Size consistency of a 2-RDM bound: one N–O π bond and two lone pairs of nitrosomethane, far from a copy

A. Nitrosomethane (CH₃NO, SMILES CN=O). Its heavy atoms lie in the xy plane. Bond lengths in Å: N–O 1.21. We keep 6 electrons in 4 atom-centred combinations of RHF/cc-pVDZ orbitals, and freeze the other 18. They are 1 = sp(N), 2 = pz(N), 3 = pz(O), 4 = p(O).

B is a copy of A, with orbitals 5, 6, 7 and 8.

H = Σ h_pq E_pq + ½ Σ (pq|rs)(E_pq E_rs − δ_qr E_ps), where E_pq = a_p†a_q + b_p†b_q, and a and b annihilate up and down electrons. Our bounds are for this finite model, defined by these rounded integrals, with h_pq = h_qp, (pq|rs) = (qp|rs) = (rs|pq) and all others zero. All energies are in millihartree.
h11 = −2984, h22 = −2846, h33 = −3134, h44 = −3143, h55 = −2984, h66 = −2846, h77 = −3134, h88 = −3143, h14 = 120, h23 = −124, h58 = 120, h67 = −124
(11|11) = 800, (11|22) = 658, (11|33) = 341, (11|44) = 342, (22|22) = 738, (22|33) = 389, (22|44) = 379, (33|33) = 797, (33|44) = 716, (44|44) = 792, (55|55) = 800, (55|66) = 658, (55|77) = 341, (55|88) = 342, (66|66) = 738, (66|77) = 389, (66|88) = 379, (77|77) = 797, (77|88) = 716, (88|88) = 792
(12|12) = 83, (13|13) = 2, (14|14) = 3, (23|23) = 6, (24|24) = 1, (34|34) = 40, (56|56) = 83, (57|57) = 2, (58|58) = 3, (67|67) = 6, (68|68) = 1, (78|78) = 40
(11|14) = 2, (11|23) = −18, (22|14) = −5, (22|23) = −12, (33|14) = −5, (33|23) = −10, (44|14) = −5, (44|23) = −9, (55|58) = 2, (55|67) = −18, (66|58) = −5, (66|67) = −12, (77|58) = −5, (77|67) = −10, (88|58) = −5, (88|67) = −9
(12|13) = −7, (12|24) = 1, (12|34) = −3, (13|24) = −1, (14|23) = −2, (56|57) = −7, (56|68) = 1, (56|78) = −3, (57|68) = −1, (58|67) = −2

A and B are so far apart that they don't interact, but we treat them as one system, with one electron removed, so N = 11. Does the error of a lower bound add over the two, and how cheaply can we bound the energy E of the lowest doublet to within 1.5, using no density matrix that covers a whole molecule? The variational 2-RDM (two-electron reduced density matrix) lower bound, or bootstrap, is a semidefinite program. Its unknowns are the one- and two-body moments (expectation values), and it minimizes ⟨H⟩ under conditions that the true state meets. The moments that it finds, the minimizer, need not be those of any state. They can be taken real, and averaged over spin rotations, the changes of orbitals' signs that leave H unchanged and a common phase of A's orbitals. For an open shell, averaging over rotations makes the program smaller but the bound weaker. We start with the sum rules ⟨N⟩ = 11, ⟨E_pq N⟩ = 11⟨E_pq⟩ and ⟨S²⟩ = ¾, and with ⟨O†O⟩ ≥ 0 for every O that removes two electrons (the P condition), adds two (Q) or moves one (G). At each step we try further conditions, going on to larger ones, up to a limit, if none gains much. We shortlist them by their results, and from that list keep the cheapest that meets the target, or else the cheapest that gains at least nine tenths as much as the best.

For orbital 1, say, α1 = a1†a1, β1 = b1†b1, α1′ = 1 − α1, n1 = E11, m1 = 2 − n1, q1 = n1 − 1, S1 is its spin, and z1 and s1 project on zero and single occupation. A configuration lists the number of electrons in each orbital. The upper bound comes from a trial state, here an equal mixture of the two degenerate lowest doublet eigenvectors, at −21685.73. Its main configurations, with their weights rounded down, are 21122021 12.2%, 20212112 12.2%, 21122111 11.0%, 21112112 11.0%, 21121112 7.2%, 11122112 7.2%. Numbers are computed in floating point unless they are called proved. Proved bounds are rounded outwards. Unproved energies and gains can be off by 1 in their last digit, as we round them so that they add up. Working uses the printed numbers, an expectation value given without working uses the unrounded moments, and a 0 may be a small number rounded.

The best way to share the electrons is A with 5 electrons and spin ½, at −10624.62, and B with 6 electrons and spin 0, at −11061.11, or the reverse. On each alone, P, Q and G leave gaps of 8.46 and 0.00, which add up to 8.46. H has no terms that link A and B, so equally good minimizers can differ in the moments that do, and a difference or violation there may cost no energy.

Step 1. P, Q and G give −21791.65, which leaves a gap of 105.92. We show a few of the moments, rounded, in units of 10⁻³. We mostly pick ones that differ a lot from the trial state's, or that a test below depends on.
moment | meaning | trial state | minimizer
q2 | excess electrons in pz(N) of A | −255 | −182
m1q2 | holes in sp(N) of A times excess electrons in pz(N) of A | 7 | 96
q2m4 | excess electrons in pz(N) of A times holes in p(O) of A | −169 | −79
q3m4 | excess electrons in pz(O) of A times holes in p(O) of A | 176 | 225
S4·S8 | spin correlation of p(O) of A and p(O) of B | 0 | −35
E41 | an electron from sp(N) of A to p(O) of A | −205 | −245
E85 | an electron from sp(N) of B to p(O) of B | −205 | −245
Against the trial state, the minimizer changes the terms of H that move no electrons by −112.2. Among the others, it saves most on moving an electron from sp(N) of A to p(O) of A (−7.5), then an electron from sp(N) of B to p(O) of B (−7.5), then a pair from sp(N) of A to pz(N) of A (−4.9).

From the trial state to the minimizer, A's mean number of electrons goes 5.5000 → 5.5000, its variance 0.2500 → 0.0223 and its squared spin 0.3750 → 0.4588. A's energy changes by −52.96, and B's by −52.96.

At each step we separately build a bound on each molecule's own energy, and may reserve a numbered test for one of them, even if other kinds of test promise more. To find the other numbered tests, we scan thousands of simple inequalities at the minimizer, and pick a few that it breaks, favouring short ones with a large estimated gain.

(1) X = m1 + m4 − q2 − q3, or 6 less the electrons in molecule A, takes integer values, so X² ≥ X.
⟨X⟩ = ⟨m1 + m4 − q2 − q3⟩ = 225 + 362 − (−182) − 268 = 501
⟨X²⟩ = ⟨2 + m1 + m4 + 2 z1 − s2 − s3 + 2 z4 − 2 m1q2 − 2 m1q3 + 2 m1m4 + 2 q2q3 − 2 q2m4 − 2 q3m4⟩ = 2000 + 225 + 362 + 2(15) − 613 − 604 + 2(1) − 2(96) − 2(19) + 2(6) + 2(−309) − 2(−79) − 2(225) = 274
⟨½X(X − 1)⟩ = ½(274) − ½(501) = −113.5, which is impossible. The trial state gives 0.

(2) X = β2 + β3 − α1′ − α4′ − β4′ takes integer values, so X(X − 1) ≥ 0.
⟨½X(X − 1)⟩ = ⟨α1′ + α4′ + β4′ − α1′β2 − α1′β3 + α1′α4′ + α1′β4′ + β2β3 − β2α4′ − β2β4′ − β3α4′ − β3β4′ + α4′β4′⟩ = 112 + 181 + 181 − 87 − 55 + 0 + 3 + 43 − 74 − 68 − 150 − 143 + 1 = −56, which is impossible. The trial state gives 1.6.

(3) Let F be the part of H on molecule A.
Diagonalizing it for each number of electrons and spin that can occur there, and rounding down to eighths, shows that F is at least: (0, 0) 0, (1, ½) −3207.5, (2, 0) −5891.25, (2, 1) −5886.375, (3, ½) −8058.75, (3, 3/2) −7977.125, (4, 0) −9659.625, (4, 1) −9560.875, (4, 2) −9417, (5, ½) −10624.625, (5, 3/2) −10408.25, (6, 0) −11061.125, (6, 1) −10932.875, (7, ½) −10844.125, (8, 0) −10057.
With X = n1 + n2 + n3 + n4 − 6, it follows that F ≥ L = −11061.125 − 436 X. This is a subsystem constraint.
As plain numbers, the minimizer has ⟨F⟩ = −10895.82 and ⟨X⟩ = −0.5, so ⟨F − L⟩ = −10895.82 + 11061.125 + 436(−0.5) = −52.695, which is impossible. The trial state gives 0.26.

Erdahl's T1 condition is ⟨O†O + OO†⟩ ≥ 0 for any sum O of products of three annihilators. The three-body terms cancel. T2 is like T1, but for products of a creator followed by two annihilators. T2′ extends T2 by letting each of its two squares add its own single annihilators, on any of the same orbitals, to O. Braces limit O to some orbitals. Three sets in braces give the orbitals for each of O's three factors. Doublet or quartet limits O to that spin. The Brillouin conditions are ⟨[H, E_pq]⟩ = 0, which holds in any eigenstate.
A condition's cost is its number of Lagrange multipliers: one for an equation or inequality, and r(r + 1)/2 for each spin block with r rows, which makes 6304 for P, Q and G. Its least eigenvalue is that of its matrix at the current minimizer, in the moments' units, with a row for each distinct product of operators. Its gain is the rise in the bound when we add it and solve again.
We usually include T1 or T2 on one whole molecule, drawn at random. To search for good orbitals for another condition, we estimate the gains of many choices, solve with up to three of the most promising, and list the best. Other candidates may just take the orbitals of a numbered test. In all we solve with 15 conditions, and list 10.
condition | cost | least eigenvalue | gain
(3) alone | 1 | – | 51.12
(1) alone | 1 | – | 86.66
(2) alone | 1 | – | 15.23
Brillouin conditions | 28 | – | 0.00
quartet T2 on {2,3,8} | 45 | −21 | 0.80
T2′ on {1,4}†{6}{7} | 81 | −33 | 1.88
T1 on {6,7}{5,6,8}{5,6,8} | 130 | −40 | 6.64
T2 on {2,3}†{1,4}{2,3} | 172 | −31 | 4.39
T2′ on {2,3,8} | 606 | −21 | 1.15
T2 on {1,2,3,4} | 2380 | −33 | 5.99
Nothing comes from the Brillouin conditions, since P, Q and G are the same in any orbitals, so that no rotation of the minimizer can lower its energy. We keep (1) alone, and the gap falls to 19.26.

Step 2.
moment | meaning | trial state | minimizer
q2m4 | excess electrons in pz(N) of A times holes in p(O) of A | −169 | −128
S1·S4 | spin correlation of sp(N) of A and p(O) of A | 0 | −21
S5·S6 | spin correlation of sp(N) of B and pz(N) of B | 12 | 31
E21² | a pair from sp(N) of A to pz(N) of A | −71 | −108
E85q6 | an electron from sp(N) of B to p(O) of B, times excess electrons in pz(N) of B | 48 | 24

A's mean number of electrons goes 5.5000 → 5.5000, its variance 0.2500 → 0.2500 and its squared spin 0.3750 → 0.3907. A's energy changes by −9.63, and B's by −9.63.

(4) This tests the amplitude for moving an electron from sp(N) of B to p(O) of B with the T1 operators u = a6a7b8, v = b5a6a7 and w = a5b6a7, writing (u,v) for ⟨u†v + vu†⟩.
(u,u) = ⟨α6α7β8 + α6′α7′β8′⟩ = ⟨β8′ + α6α7 − α6β8′ − α7β8′⟩ = 160 + 12 − 52 − 124 = −4, which is already impossible
(v,v) = ⟨β5α6α7 + β5′α6′α7′⟩ = ⟨β5′ − β5′α6 − β5′α7 + α6α7⟩ = 102 − 71 − 43 + 12 = 0
(w,w) = ⟨α5β6α7 + α5′β6′α7′⟩ = ⟨α5′ − α5′β6 − α5′α7 + β6α7⟩ = 102 − 71 − 57 + 325 = 299
(u,v) = ⟨−b8†b5 + b8†b5α6 + b8†b5α7⟩ = −(−107) + (−56) + (−63) = −12
(u,w) = ⟨−a6†b8†b6a5⟩ = 18
(v,w) = ⟨−a5†b6†b5a6⟩ = 20
For O = 9u + 8v − w, (O,O) = 81(−4) + 64(0) + 299 + 144(−12) − 18(18) − 16(20) = −2397, which is impossible. The trial state gives 387.

(5) X = α2 + α3 − α4′ − β4′ − α5′ takes integer values, so X(X − 1) ≥ 0.
⟨½X(X − 1)⟩ = ⟨α4′ + β4′ + α5′ + α2α3 − α2α4′ − α2β4′ − α2α5′ − α3α4′ − α3β4′ − α3α5′ + α4′β4′ + α4′α5′ + β4′α5′⟩ = 160 + 160 + 102 + 12 − 44 − 52 − 44 − 121 − 124 − 63 + 1 + 0 + 0 = −13, which is impossible. The trial state gives 3.3. Mixing in 13/16.3 ≈ 80% of the trial state would repair it, so alone it can close at most that much of the gap.

(6) Let F be the part of H on molecule B.
Diagonalizing it for each number of electrons and spin that can occur there shows that F is at least: (0, 0) 0, (1, ½) −3207.5, (2, 0) −5891.25, (2, 1) −5886.375, (3, ½) −8058.75, (3, 3/2) −7977.125, (4, 0) −9659.625, (4, 1) −9560.875, (4, 2) −9417, (5, ½) −10624.625, (5, 3/2) −10408.25, (6, 0) −11061.125, (6, 1) −10932.875, (7, ½) −10844.125, (8, 0) −10057.
With X = n5 + n6 + n7 + n8 − 5 and T = S5 + S6 + S7 + S8, it follows that F ≥ L = −10672.625 − 630 X + 241 X² + 64 T².
As plain numbers, the minimizer has ⟨F⟩ = −10852.49, ⟨X⟩ = 0.5, ⟨X²⟩ = 0.5 and ⟨T²⟩ = 0.3907, so ⟨F − L⟩ = −10852.49 + 10672.625 + 630(0.5) − 241(0.5) − 64(0.3907) ≈ −10.37, which is impossible. The trial state gives 0.26.

We can ask that a few orbitals have a positive reduced density matrix, with only the electron numbers and spins that the other orbitals can complete. Its higher moments are new unknowns, shared with any other condition on those orbitals. A density matrix has a row for each allowed state. Higher moments are chosen to make the least eigenvalue as large as possible, even where kept conditions share them.
We solve with 13 conditions, and list 10.
condition | cost | least eigenvalue | gain
(6) alone | 1 | – | 2.45
(3) alone | 1 | – | 5.10
(5) alone | 1 | – | 0.89
(4) with any coefficients | 6 | −16 | 1.50
T1 on {6}{5,8}{6,7} | 24 | −28 | 1.60
density matrix of {5,6,7} | 104 | −1.3 | 1.54
density matrices of {1,2,3}, {5,6,7} and {6,7,8} | 312 | −1.3 | 4.63
T2′ on {6,7}†{5,8}{6,7} | 336 | −27 | 3.29
T2′ on {5,6,7} | 606 | −15 | 1.36
T2 on {5,6,7,8} | 2380 | −31 | 5.71
We keep T2 on {5,6,7,8}, and the gap falls to 13.55.

Step 3.
moment | meaning | trial state | minimizer
m1 | holes in sp(N) of A | 156 | 261
m8 | holes in p(O) of B | 354 | 214
z4 | p(O) of A empty | 0 | 1
q3m4 | excess electrons in pz(O) of A times holes in p(O) of A | 176 | 237
E41 | an electron from sp(N) of A to p(O) of A | −205 | −290

A's mean number of electrons goes 5.5000 → 5.3014, its variance 0.2500 → 0.2106 and its squared spin 0.3750 → 0.5452. A's energy changes by +74.96, and B's by −88.51.

(7) X = β2 + β3 − α4′ − β4′ takes integer values, so X(X − 1) ≥ 0.
⟨½X(X − 1)⟩ = ⟨α4′ + β4′ + β2β3 − β2α4′ − β2β4′ − β3α4′ − β3β4′ + α4′β4′⟩ = 228 + 228 + 9 − 65 − 63 − 177 − 170 + 1 = −9, which is impossible. The trial state gives 2.3.

(8) This tests the amplitude for moving an electron from sp(N) of A to p(O) of A with the T1 operators u = a2a3b4, v = b1a2a3, w = a1b2a3 and x = a1a2b3.
(u,u) = ⟨α2α3β4 + α2′α3′β4′⟩ = ⟨β4′ + α2α3 − α2β4′ − α3β4′⟩ = 228 + 9 − 65 − 177 = −5, which is already impossible
(v,v) = ⟨β1α2α3 + β1′α2′α3′⟩ = ⟨β1′ − β1′α2 − β1′α3 + α2α3⟩ = 131 − 88 − 54 + 9 = −2, which is already impossible
(w,w) = ⟨α1β2α3 + α1′β2′α3′⟩ = ⟨α1′ − α1′β2 − α1′α3 + β2α3⟩ = 131 − 88 − 72 + 311 = 282
(x,x) = ⟨α1α2β3 + α1′α2′β3′⟩ = ⟨α1′ − α1′α2 − α1′β3 + α2β3⟩ = 131 − 62 − 54 + 311 = 326
(u,v) = ⟨−b4†b1 + b4†b1α2 + b4†b1α3⟩ = −(−145) + (−71) + (−87) = −13
(u,w) = ⟨−a2†b4†b2a1⟩ = 21
(u,x) = ⟨−a3†b4†b3a1⟩ = −6
(v,w) = ⟨−a1†b2†b1a2⟩ = 25
(v,x) = ⟨−a1†b3†b1a3⟩ = −18
(w,x) = ⟨−a2†b3†b2a3⟩ = −302
For O = 6u + 5v − 3w − 2x, (O,O) = 36(−5) + 25(−2) + 9(282) + 4(326) + 60(−13) − 36(21) − 24(−6) − 30(25) − 20(−18) + 12(−302) = −1794, which is impossible. The trial state gives 290.

(9) Let F be the part of H on molecule A.
Diagonalizing it for each number of electrons and spin that can occur there shows that F is at least: (0, 0) 0, (1, ½) −3207.5, (2, 0) −5891.25, (2, 1) −5886.375, (3, ½) −8058.75, (3, 3/2) −7977.125, (4, 0) −9659.625, (4, 1) −9560.875, (4, 2) −9417, (5, ½) −10624.625, (5, 3/2) −10408.25, (6, 0) −11061.125, (6, 1) −10932.875, (7, ½) −10844.125, (8, 0) −10057.
With X = n1 + n2 + n3 + n4 − 5 and T = S1 + S2 + S3 + S4, it follows that F ≥ L = −10672.625 − 630 X + 241 X² + 64 T².
As plain numbers, the minimizer has ⟨F⟩ = −10767.9, ⟨X⟩ = 0.3014, ⟨X²⟩ = 0.3014 and ⟨T²⟩ = 0.5452, so ⟨F − L⟩ = −10767.9 + 10672.625 + 630(0.3014) − 241(0.3014) − 64(0.5452) ≈ −12.92, which is impossible. The trial state gives 0.26.

A triangle inequality says that the probabilities of an occupation pattern on three spin orbitals and of its opposite have a nonnegative sum.
We solve with 15 conditions, and list 11.
condition | cost | least eigenvalue | gain
(9) alone | 1 | – | 3.31
Brillouin conditions | 28 | – | 0.00
density matrix of {2,3,4} | 104 | −0.94 | 1.74
(7) for every choice of orbitals | 168 | – | 0.72
T1 on {1,2,3,4} | 220 | −32 | 4.49
quartet T2 on {1,2,3,4} | 300 | −10 | 2.54
density matrices of {1,2,3}, {2,3,4} and {2,3,8} | 312 | −1.4 | 3.79
T2′ on {1,2,3} | 606 | −17 | 1.79
T2 on {1,2,3,4}†{1,4}{2,3} | 664 | −26 | 4.02
T2′ on {1,2,4}†{1,2,3}{1,2,3} | 675 | −21 | 3.26
all triangle inequalities | 1120 | −4.9 | 0.39
We keep T1 on {1,2,3,4}, and the gap falls to 9.06.

Step 4. The unit is now 10⁻⁴.
moment | meaning | trial state | minimizer
m8 | holes in p(O) of B | 3537 | 2897
s6 | pz(N) of B singly occupied | 6098 | 6361
S1·S4 | spin correlation of sp(N) of A and p(O) of A | −3 | −126
E41 | an electron from sp(N) of A to p(O) of A | −2049 | −2415
E76m6 | an electron from pz(N) of B to pz(O) of B, times holes in pz(N) of B | 5960 | 5829
Against the trial state, the minimizer changes the terms of H that move no electrons by −9.7. Among the others, it saves most on moving an electron from sp(N) of A to p(O) of A (−7.7), then a pair from sp(N) of A to pz(N) of A (−2.6).

A's mean number of electrons goes 5.5000 → 5.4181, its variance 0.2500 → 0.2433 and its squared spin 0.3750 → 0.3987. A's energy changes by +30.1167, and B's by −39.1724.

(10) This tests the amplitude for moving two electrons from sp(N) of B to pz(N) of B and pz(O) of B with the T1 operators u = a6b6a7, v = a6a7b7, w = a5b5a6 and x = b5a6a8.
(u,u) = ⟨α6β6α7 + α6′β6′α7′⟩ = ⟨1 − α6 − β6 − α7 + α6β6 + α6α7 + β6α7⟩ = 33
(v,v) = ⟨α6α7β7 + α6′α7′β7′⟩ = ⟨1 − α6 − α7 − β7 + α6α7 + α6β7 + α7β7⟩ = 69
(w,w) = ⟨α5β5α6 + α5′β5′α6′⟩ = ⟨α6 + α5′β5′ − α5′α6 − β5′α6⟩ = 3129
(x,x) = ⟨β5α6α8 + β5′α6′α8′⟩ = ⟨α6 − β5′α6 + β5′α8′ − α6α8′⟩ = 3100
(u,v) = ⟨b7†b6 − b7†b6α6 − b7†b6α7⟩ = −4
(u,w) = ⟨−a7†b6†b5a5⟩ = −376
(u,x) = ⟨−a7†b6†b5a8⟩ = −94
(v,w) = ⟨a7†b7†b5a5⟩ = −148
(v,x) = ⟨a7†b7†b5a8⟩ = −31
(w,x) = ⟨−a8†a5β5′ + a8†a5α6⟩ = −300
For O = 16u + 4v + 2w + x, (O,O) = 256(33) + 16(69) + 4(3129) + 3100 + 128(−4) + 64(−376) + 32(−94) + 16(−148) + 8(−31) + 4(−300) = −6232, which is impossible. The trial state gives 4377.

We solve with 25 conditions, and list 12. From a long list like this one we also drop some at random, but never the best of all.
condition | cost | least eigenvalue | gain
(10) with any coefficients | 10 | −23 | 0.20
quartet T2 on {1,2,3,4} | 300 | −69 | 1.84
density matrices of {1,2,3}, {4,6,7} and {5,6,7} | 312 | −12 | 1.06
quartet T2 on {1,2,4}†{1,3,4,6}{2,3,4,6} | 465 | −62 | 1.41
T2 on {1,2,3,4}†{1,4}{2,3} | 664 | −65 | 1.63
density matrix of {1,2,3,8} | 847 | −1.4 | 1.03
T1 on {4,5,6,7,8} | 875 | −47 | 0.77
T2 on {1,2,3,4}†{1,2}{1,3,4} | 1200 | −73 | 2.10
T2′ on {1,2,3,4}†{1,2}{1,3,4} | 1588 | −115 | 2.76
quartet T2 on {1,2,4,7}†{1,3,4,6,7}{2,3,4,6,7} | 1830 | −62 | 1.41
T1 on {1,4,5,6,7,8} | 2695 | −47 | 0.77
T2′ on {1,2,3,4,7} | 10455 | −140 | 3.96
We keep T2′ on {1,2,3,4,7}, and the gap falls to 5.10.

Step 5.
moment | meaning | trial state | minimizer
m4 | holes in p(O) of A | 3537 | 2672
m8 | holes in p(O) of B | 3537 | 4342
q7m8 | excess electrons in pz(O) of B times holes in p(O) of B | 1757 | 2224
E85 | an electron from sp(N) of B to p(O) of B | −2049 | −2544
E76m6 | an electron from pz(N) of B to pz(O) of B, times holes in pz(N) of B | 5960 | 5900

A's mean number of electrons goes 5.5000 → 5.6198, its variance 0.2500 → 0.2357 and its squared spin 0.3750 → 0.2866. A's energy changes by −53.41, and B's by +48.31.

(11) X = m8 − q6 − q7, or 4 less the electrons in pz(N) of B, pz(O) of B and p(O) of B, takes integer values, so X² ≥ X.
⟨X⟩ = ⟨m8 − q6 − q7⟩ = 4342 − (−2595) − 2793 = 4144
⟨X²⟩ = ⟨2 + m8 − s6 − s7 + 2 z8 + 2 q6q7 − 2 q6m8 − 2 q7m8⟩ = 20000 + 4342 − 6075 − 6001 + 2(10) + 2(−3841) − 2(−1916) − 2(2224) = 3988
⟨½X(X − 1)⟩ = ½(3988) − ½(4144) = −78, which is impossible. The trial state gives 75. So alone it can close at most 78/153 ≈ 51% of the gap.

(12) This tests the amplitude for moving a pair from sp(N) of B to pz(N) of B with the T1 operators u = a6b6a7, v = a6a7b7, w = a5b5a7 and x = b5a6a8.
(u,u) = ⟨α6β6α7 + α6′β6′α7′⟩ = ⟨1 − α6 − β6 − α7 + α6β6 + α6α7 + β6α7⟩ = 42
(v,v) = ⟨α6α7β7 + α6′α7′β7′⟩ = ⟨1 − α6 − α7 − β7 + α6α7 + α6β7 + α7β7⟩ = 79
(w,w) = ⟨α5β5α7 + α5′β5′α7′⟩ = ⟨α7 + α5′β5′ − α5′α7 − β5′α7⟩ = 5376
(x,x) = ⟨β5α6α8 + β5′α6′α8′⟩ = ⟨α6 − β5′α6 + β5′α8′ − α6α8′⟩ = 2567
(u,v) = ⟨b7†b6 − b7†b6α6 − b7†b6α7⟩ = −6
(u,w) = ⟨a6†b6†b5a5⟩ = −450
(u,x) = ⟨−a7†b6†b5a8⟩ = −48
(v,w) = ⟨−a6†b7†b5a5⟩ = −369
(v,x) = ⟨a7†b7†b5a8⟩ = −3
(w,x) = ⟨−a6†a8†a7a5⟩ = −802
For O = 16u + 8v + 2w + x, (O,O) = 256(42) + 64(79) + 4(5376) + 2567 + 256(−6) + 64(−450) + 32(−48) + 32(−369) + 16(−3) + 4(−802) = −7057, which is impossible. The trial state gives 5045.

We solve with 14 conditions, and list 12.
condition | cost | least eigenvalue | gain
(11) alone | 1 | – | 0.21
(12) with any coefficients | 10 | −21 | 0.15
density matrix of {6,7,8} | 104 | −1.9 | 0.39
T1 on {5,6}{7,8}{5,6,7} | 115 | −28 | 0.37
density matrix of {4,5,6,7} | 847 | −0.65 | 0.31
all triangle inequalities | 1120 | 0.64 | 0.00
T2′ on {1,2,3,4}†{1,2}{1,3,4} | 1588 | 1.3 | 0.00
T2 on {2,3,5,6,7,8}†{5,6}{2,3,5,6,7} | 5559 | −29 | 0.29
T1 on {1,3,4,5,6,7,8} | 6958 | −41 | 0.67
quartet T2 on {1,2,4,5,6,7,8} | 10878 | −12 | 0.00
all of T1 | 15792 | −41 | 0.67
T2′ on {2,4,5,6,7,8} | 30201 | −55 | 2.00
The last addition has cut the gain of T2′ on {1,2,3,4}†{1,2}{1,3,4} from 2.76 to 0.00. We keep T2′ on {2,4,5,6,7,8}, and the gap falls to 3.10.

Step 6.
moment | meaning | trial state | minimizer
q7 | excess electrons in pz(O) of B | 2648 | 2555
S2·S8 | spin correlation of pz(N) of A and p(O) of B | 0 | −49
S3·S8 | spin correlation of pz(O) of A and p(O) of B | 0 | 50
E41 | an electron from sp(N) of A to p(O) of A | −2049 | −2090
E85q6 | an electron from sp(N) of B to p(O) of B, times excess electrons in pz(N) of B | 481 | 403

A's mean number of electrons goes 5.5000 → 5.4877, its variance 0.2500 → 0.2498 and its squared spin 0.3750 → 0.3846. A's energy changes by +3.83, and B's by −6.93.

(13) This tests the amplitude for moving an electron from sp(N) of B to p(O) of B with the T1 operators u = b5a6a7, v = a6a7b8, w = a6b7a8 and x = b6a7a8.
(u,u) = ⟨β5α6α7 + β5′α6′α7′⟩ = ⟨β5′ − β5′α6 − β5′α7 + α6α7⟩ = 16
(v,v) = ⟨α6α7β8 + α6′α7′β8′⟩ = ⟨β8′ + α6α7 − α6β8′ − α7β8′⟩ = 22
(w,w) = ⟨α6β7α8 + α6′β7′α8′⟩ = ⟨α8′ + α6β7 − α6α8′ − β7α8′⟩ = 3040
(x,x) = ⟨β6α7α8 + β6′α7′α8′⟩ = ⟨α8′ + β6α7 − β6α8′ − α7α8′⟩ = 3148
(u,v) = ⟨−b8†b5 + b8†b5α6 + b8†b5α7⟩ = −31
(u,w) = ⟨−a8†b7†b5a7⟩ = −21
(u,x) = ⟨−a8†b6†b5a6⟩ = 35
(v,w) = ⟨−a7†b8†b7a8⟩ = 60
(v,x) = ⟨−a6†b8†b6a8⟩ = −48
(w,x) = ⟨−a6†b7†b6a7⟩ = −3066
For O = 4u + 4v − w − x, (O,O) = 16(16) + 16(22) + 3040 + 3148 + 32(−31) − 8(−21) − 8(35) − 8(60) − 8(−48) + 2(−3066) = −536, which is impossible. The trial state gives 650.

We solve with 11 conditions, and list 10.
condition | cost | least eigenvalue | gain
T1 on {6}{7}{5,8} | 13 | −24 | 0.07
Brillouin conditions | 28 | – | 0.00
T1 on {5,6,7,8} | 220 | −25 | 0.10
density matrix of {1,2,3,5} | 847 | −0.37 | 0.15
density matrices of {1,2,3,5} and {2,3,6,7} | 1694 | −0.37 | 0.15
T2 on {1,2,3,4} | 2380 | 1.1 | 0.00
T1 on {1,3,4,5,6,7,8} | 6958 | −25 | 0.10
T2′ on {1,2,3,4,6,7}†{1,2,3,7}{1,2,3,6,7} | 14076 | −20 | 0.04
all of T1 | 15792 | −25 | 0.10
quartet T2 | 25200 | −29 | 0.00
We keep the density matrix of {1,2,3,5}, and the gap falls to 2.95.

We stop here, at our limit of six steps.

In place of our additions, the density matrices of {1,2,3,4} and {5,6,7,8} would treat each molecule exactly, cost 1694 and leave 0.00. Since H conserves A's number of electrons, we could also fix it with further sum rules, and take the least of the bounds for all possible numbers. For those nearest the trial state's, P, Q and G alone then give −20513.91 for 4, −21694.22 for 5, −21694.22 for 6 and −20513.91 for 7.

Our six additions cost 44104, and fall short of the target. Leaving out each addition in turn would lose 78.63, 0.00, 0.10, 3.56, 1.82 and 0.15. For comparison, P, Q and G would leave 90.91 with all of T1 at a cost of 15792, or 89.00 with all of T2′ at a cost of 164856.

For the member of the multiplet with Sz = S, which S₊ annihilates, instead of the average over rotations, P, Q and G alone would cost 18200 and leave an energy gap of 97.93.

For the conditions that we kept, the Lagrange multipliers write H as a constant plus terms with nonnegative expectation values (a sum-of-squares certificate, too long to print). Rounding them and the trial state, checking in exact arithmetic and rounding the result outwards proves −21688.68 ≤ E ≤ −21685.72.
Evaluating the certificate in the trial state shows where the remaining gap is, rounded so as to add up: 0.21 in Q, 1.03 in G, 0.12 in T1 on {1,2,3,4}, 0.69 in T2′ on {1,2,3,4,7}, 0.82 in T2′ on {2,4,5,6,7,8} and 0.08 in the density matrix of {1,2,3,5}. The other conditions have under 0.01 each.